The saturation field of the spin-1 Heisenberg J₁–J₃ chain with biquadratic exchange

Each site n ∈ ℤ has a spin Sₙ of length 1 (ħ = 1), and

H = H₀ − h Sᶻ_total, with H₀ = Σₙ [Sₙ·Sₙ₊₁ + 2 Sₙ·Sₙ₊₃ − 2 (Sₙ·Sₙ₊₁)² − 4 (Sₙ·Sₙ₊₃)²].

Bracket h_sat, the least h at which the polarized state is a ground state.

Bounds and percentage ranges are rounded outwards (lower ends down, upper ends up). Excesses come from the printed numbers.

The polarized state has ⟨H₀⟩ = 1 + 2 × 1 − 2 × 1 − 4 × 1 = −3 per site. A magnon (one spin lowered by a step) of momentum k costs h + T(k), with T(k) = −6 + 2 cos k + 4 cos 3k.

With u = cos k, h + T = h + 16u³ − 10u − 6. This is h at k = 0 and h − 12 at k = π. Over all k, the largest root in h occurs at k = π. Below it a magnon lowers the energy, so h_sat ≥ h₁ = 12, where h + T = 16(u + 1)(u² − u + 0.375).

N magnons that change H₀ by E prove h_sat ≥ −E/N. A site named twice is lowered twice. On Bloch sums of the magnon pairs S₁S₁, S₁S₂, S₁S₃ and S₁S₄ with momentum 0, H₀ changes by [[−36, 6, 0, 12], [6, −13, 6, 0], [0, 6, −12, 2], [12, 0, 2, −14]], with lowest level at most −42.4343, so h_sat ≥ 21.2171, above h₁. Each row below limits the span from the first magnon to the last, in sites, which cramps the larger N.

N | greatest span | states | momentum | mean span | h_sat ≥ | above h₁?
2 | 48 | 49 | 0 | 0.5 | 21.3031 | yes
3 | 24 | 324 | π | 7.4 | 18.2344 | yes
4 | 12 | 430 | 0 | 6.2 | 20.2777 | yes
5 | 8 | 378 | π | 5.4 | 17.6162 | yes
6 | 6 | 216 | 0 | 4.2 | 16.5488 | yes

The two magnons favour S₁S₁ (80%), S₁S₄ (15%) and S₁S₂ (4.1%), with the rest spread over other configurations.

From above, H is the sum of the translates of

K = (1/3) (S₁·S₂ + S₂·S₃ + S₃·S₄) + 2 S₁·S₄ − (2/3) [(S₁·S₂)² + (S₂·S₃)² + (S₃·S₄)²] − 4 (S₁·S₄)² − h[(1/4) (Sᶻ₁ + Sᶻ₂ + Sᶻ₃ + Sᶻ₄)],

whose polarized state lies below all its states with 1, 2, 3 and 4 magnons beyond h ≈ 17.465, 38.3853, 26.589 and 22.346 respectively (no larger number needs more than the highest of these), so h_sat ≤ 38.386. Longer runs of sites, and added terms that cancel between translates, give these upper bounds:

cluster | equal shares | best terms added | excess over 21.3031 | time
S₁…S₄ | 38.386 | 23.830 | 12% | 0.06 s
S₁…S₅ | 27.116 | 23.392 | 9.8% | 0.2 s

So 21.3031 ≤ h_sat ≤ 23.392, which exceeds h₁ by 77.5 to 95.0%. The lower bound comes from the row with N = 2 and greatest span 48, and the upper from the row S₁…S₅, by separate certificates that are not printed.

With coupling g on (Sₙ·Sₙ₊₃)², and 2, 3 and 4 magnons kept within spans of only 32, 16 and 10 sites, which can understate or hide their binding:

g | h₁ | reached at | from 2 to 4 magnons | best upper bound on S₁…S₅
−1 | 12 | k = π | 14.6966 (N = 2) | 15.5991
−2 | 12 | k = π | 16.7331 (N = 2) | 17.9161
−6 | 12 | k = π | 26.1073 (N = 2) | 29.1755
−8 | 12 | k = π | 30.9964 (N = 2) | 35.0585
−12 | 12 | k = π | 40.8756 (N = 2) | 46.9350